32 particles with the Riesz repulsion 1/r⁶ in a periodic 3D cell

32 identical classical particles lie in a periodic cell of volume 32, which is a right prism over a 60° rhombus, with c/a = √(8/3). They and their images interact by v(r) = 1/r⁶. Enclose e₀, the least value of the energy per particle e.

Bounds are rounded outwards (lower ones down, upper ones up). Gaps come from the printed bounds.

The edges are 2.828, 2.828, 4.619, and the wave exp(2πik·x) with indices (n₁ n₂ n₃) has k² = q/192, where q = 32n₁² + 32n₂² + 9n₃² − 32n₁n₂. Take Ewald's split v = s + w with s = ∫ exp(−τr²) τ² dτ/Γ(3) over τ > π, and let a hat denote the Fourier transform. Then e = b + ½ Σ s(r) + ½ Σ m ŵ(k). The first sum is over a particle's partners and images, averaged over particles, and the second over k ≠ 0, with m = |Σ exp(2πik·x)|²/1024. The constant is b = [ŵ(0) − w(0)]/2 = 2.5839. Both sums are nonnegative, so e₀ ≥ 2.58.

A Bravais lattice fits if its reciprocal basis has integer indices with determinant ±32. The best found are:
basis | q | first three r (partners) | ½ Σ s | ½ Σ m ŵ | e, at most
(1 −2 0) (1 2 4) (1 2 −4) | 224, 240, 240 | 1.099 (8), 1.155 (2), 1.225 (2) | 0.752 | 0.295 | 3.631
(1 3 0) (2 −1 1) (1 −1 −4) | 224, 233, 240 | 1.037 (2), 1.096 (2), 1.099 (2) | 0.787 | 0.298 | 3.669
(0 2 3) (1 0 5) (2 2 −3) | 209, 257, 209 | 1.081 (4), 1.085 (2), 1.128 (4) | 0.7952 | 0.3083 | 3.688
(2 0 −3) (1 −2 1) (3 2 1) | 209, 233, 233 | 1.022 (4), 1.191 (4), 1.195 (2) | 0.878 | 0.316 | 3.778
None of 304 numerical descents beats the first.

Following Delsarte and Yudin, move a function g(x) = Σ g_k cos(2πk·x)/32 from the first sum to the second. Both stay nonnegative if g lies below s summed over images and g_k ≥ −ŵ(k), and the bound rises by [g₀ − g(0)]/2. Linear programs find g, and Taylor bounds on boxes prove the inequality. Gaps are relative to the 1.05 between b and the upper bound. Unused waves have g_k = 0, so their ½ Σ m ŵ is dropped, which is listed for the best trial on the same scale. The relaxed (dual) optimum can give an unused wave an impossible m ≤ −0.002, and the first with k² < 5.5 is named.
q up to | waves | lower bound | gap | dropped | violated | seconds
68 | 34 | 2.776 | 81% | 28% | m(0 0 3) = −0.67 | 0.2
137 | 96 | 3.129 | 48% | 28% | m(0 0 4) = −0.50 | 0.3
233 | 184 | 3.272 | 34% | 15% | m(3 3 2) = −0.072 | 0.4
465 | 536 | 3.552 | 7.5% | under 0.1% | m(1 1 7) = −0.072 | 1.4
689 | 940 | 3.562 | 6.6% | under 0.1% | m(2 2 8) = −0.048 | 5.3
932 | 1448 | 3.563 | 6.5% | under 0.1% | m(5 5 4) = −0.056 | 7.8
So 3.563 ≤ e₀ ≤ 3.631.

Some waves of the best certificate, with m averaged over those related by symmetry (uncertified; 0 means zero within the solvers' tolerance):
indices | number | q | k | ŵ | ŵ + g_k | m, relaxed | m, trial
(0 0 1) | 2 | 9 | 0.217 | 7.51 | 11.0 | 0 | 0
(1 1 0) | 6 | 32 | 0.408 | 3.96 | 6.17 | 0 | 0
(0 0 2) | 2 | 36 | 0.433 | 3.58 | 5.60 | 0 | 0
(2 2 0) | 6 | 128 | 0.816 | 0.460 | 0.568 | 0 | 0
(2 1 2) | 12 | 132 | 0.829 | 0.424 | 0.500 | 0 | 0
(2 2 1) | 12 | 137 | 0.845 | 0.382 | 0.432 | 0 | 0
(0 0 4) | 2 | 144 | 0.866 | 0.332 | 0.302 | 0 | 0
(2 2 2) | 12 | 164 | 0.924 | 0.221 | 0.168 | 0 | 0
(1 1 4) | 12 | 176 | 0.957 | 0.174 | 0.10 | 0 | 0
(2 1 3) | 12 | 177 | 0.960 | 0.171 | 0.093 | 0 | 0
(2 2 3) | 12 | 209 | 1.043 | 0.0911 | 0 | 0.0074 | 0
(3 2 0) | 12 | 224 | 1.080 | 0.0681 | 0 | 0.099 | 0.33
(0 0 5) | 2 | 225 | 1.083 | 0.0668 | 0 | 0.019 | 0
(3 2 1) | 24 | 233 | 1.102 | 0.0573 | 0 | 0.091 | 0
(2 1 4) | 12 | 240 | 1.118 | 0.0501 | 0 | 0.20 | 0.33
(1 1 5) | 12 | 257 | 1.157 | 0.0362 | 0 | 0.13 | 0
(3 2 2) | 24 | 260 | 1.164 | 0.0342 | 0 | 0.12 | 0
(2 2 4) | 12 | 272 | 1.190 | 0.0272 | 0 | 0.16 | 0.33
(3 3 0) | 6 | 288 | 1.225 | 0.0201 | 0 | 0.079 | 0
(3 3 1) | 12 | 297 | 1.244 | 0.0170 | 0.0039 | 0 | 0
Over all waves, and from unrounded values, the trial's ½ Σ (ŵ + g_k) m is under 1% of the gap, and its pairs' s − g is the rest.

The infinite fcc crystal has e = 3.613. That lies within the enclosure, so no frustration is proved.